The first electron miniband of a GaAs/AlGaAs superlattice with eight layers in 37 nm

At zero in-plane momentum, an electron's envelope u(z) has H = −(d/dz) p (d/dz) + V, with p = (38.1/m) meV nm² for a relative mass m. These model layers repeat without end:

layer | material | d (nm) | V (meV) | m
1 | Al0.4Ga0.6As | 2.5 | 330 | 0.1
2 | GaAs | 8 | 0 | 0.067
3 | Al0.4Ga0.6As | 1.5 | 330 | 0.1
4 | GaAs | 5 | 0 | 0.067
5 | Al0.4Ga0.6As | 1.5 | 330 | 0.1
6 | GaAs | 8 | 0 | 0.067
7 | Al0.4Ga0.6As | 2.5 | 330 | 0.1
8 | GaAs | 8 | 0 | 0.067

Enclose miniband 1 for all Bloch vectors, in meV.

All bounds are rounded outwards (lower ones down, upper ones up). Widths, gaps and percentages come from the printed bounds.

A free (Neumann) cut lets u jump, so it can only lower the levels. A hard (Dirichlet) one forces u = 0, and can only raise them. Neither leaves any dependence on the Bloch vector. Cutting all eight interfaces leaves boxes with levels V + p(jπ/d)², from j = 0 if free and j = 1 if hard. Here p ≈ 381, 568.66, 381, 568.66, 381, 568.66, 381, 568.66 and pπ²/d² ≈ 602, 87.7, 1671, 224, 1671, 87.7, 602, 87.7. Rounded outwards, the free levels start 0, 0 and the hard ones 88, 88.

Cutting through the middles of layers 1, 3, 5 and 7 leaves four wells.

between layers | lowest free levels ≥ | lowest hard levels ≤
1 and 3 | 36.0, 149.6 | 53.3
3 and 5 | 56.7 | 117.8
5 and 7 | 36.0, 149.6 | 53.3
7 and 1 | 39.6 | 49.9, 201.7

Sorted, these put miniband 1 in [36.0, 49.9] and miniband 2 above 36.0, which doesn't separate them.

Each level is certified by a count. A layer's solution with end values u and w gives ⟨H − E⟩ = a(u² + w²) − 2buw, where q = √(|E − V|/p), a = pq cot qd and b = pq/sin qd (hyperbolic if E < V). Adding these forms gives an exact Schur complement, a cyclic matrix in which neighbouring interfaces couple by −b (the last by +b if u is antiperiodic). So the levels below E number Σ ⌊qd/π⌋, over layers with E > V, plus that matrix's negative pivots (Wittrick–Williams).

By Floquet theory the bottom of miniband 1 is the first periodic level. At E = 39, with p and q unrounded in the later columns:

layer | E − V | q | qd | a | b
1 | −291 | 0.8739 | 2.185 | 341.51 | 75.87
2 | 39 | 0.2619 | 2.095 | −86.11 | 172.03
3 | −291 | 0.8739 | 1.311 | 385.16 | 193.59
4 | 39 | 0.2619 | 1.309 | 39.84 | 154.16
5 | −291 | 0.8739 | 1.311 | 385.16 | 193.59
6 | 39 | 0.2619 | 2.095 | −86.11 | 172.03
7 | −291 | 0.8739 | 2.185 | 341.51 | 75.87
8 | 39 | 0.2619 | 2.095 | −86.11 | 172.03

From the interface before layer 1, the diagonal is 255.40, 255.40, 299.05, 425.00, 425.00, 299.05, 255.40, 255.40 and the corner entry −172.03. These rounded entries have pivots 255, 233, 172, 207, 310, 178, 89.4, 5.0, of the same signs as the exact ones, so the count is 0 + 0 = 0 and the bottom is above 39.

The top of miniband 1 is the first antiperiodic level. At E = 40.8:

layer | E − V | q | qd | a | b
1 | −289.2 | 0.8712 | 2.178 | 340.57 | 76.17
2 | 40.8 | 0.2679 | 2.143 | −98.08 | 181.16
3 | −289.2 | 0.8712 | 1.307 | 384.42 | 193.90
4 | 40.8 | 0.2679 | 1.339 | 35.91 | 156.49
5 | −289.2 | 0.8712 | 1.307 | 384.42 | 193.90
6 | 40.8 | 0.2679 | 2.143 | −98.08 | 181.16
7 | −289.2 | 0.8712 | 2.178 | 340.57 | 76.17
8 | 40.8 | 0.2679 | 2.143 | −98.08 | 181.16

From the interface before layer 1, the diagonal is 242.49, 242.49, 286.34, 420.33, 420.33, 286.34, 242.49, 242.49 and the corner entry 181.16. These rounded entries have pivots 242, 219, 136, 144, 251, 136, 1.7, −0.67, of the same signs as the exact ones, so the count is 0 + 1 = 1 and the top is below 40.8.

Bisecting on the same count gives the levels for each choice of cut:

cut at | bottom ≥ | top ≤ | excess over the last row's width | time
every interface | 0 | 88 | 4957% | –
every barrier | 36.0 | 49.9 | 699% | 0.3 s
middle of layer 1 only | 39.02 | 40.82 | 3.4% | 0.1 s on average
middle of layer 2 only | 38.89 | 40.80 | 9.8% | –
middle of layer 3 only | 37.24 | 40.80 | 105% | –
middle of layer 4 only | 39.05 | 40.79 | none to these digits | –
middle of layer 5 only | 37.24 | 40.80 | 105% | –
middle of layer 6 only | 38.89 | 40.80 | 9.8% | –
middle of layer 7 only | 39.02 | 40.82 | 3.4% | –
middle of layer 8 only | 39.05 | 40.82 | 1.7% | –
no cut | 39.05 | 40.79 | – | 0.1 s

The free cut in layer 3 loses about 1.8 at the bottom. Adding γu² just after it and subtracting γu² just before it changes nothing in the uncut crystal, but makes the bound 38.53 at γ = −48, 39.05 at γ = −96 and 30.86 at γ = −190 meV nm. These γ are chosen from the uncut crystal's edge state, as about half, once and twice its p(du/dz)/u ≈ −96.0 there.

With no cut, the bottom is also at most 39.06 and the top at least 40.78, so the width lies in [1.72, 1.74]. Miniband 2 starts in [40.81, 40.82], so the gap above lies in [0.02, 0.04].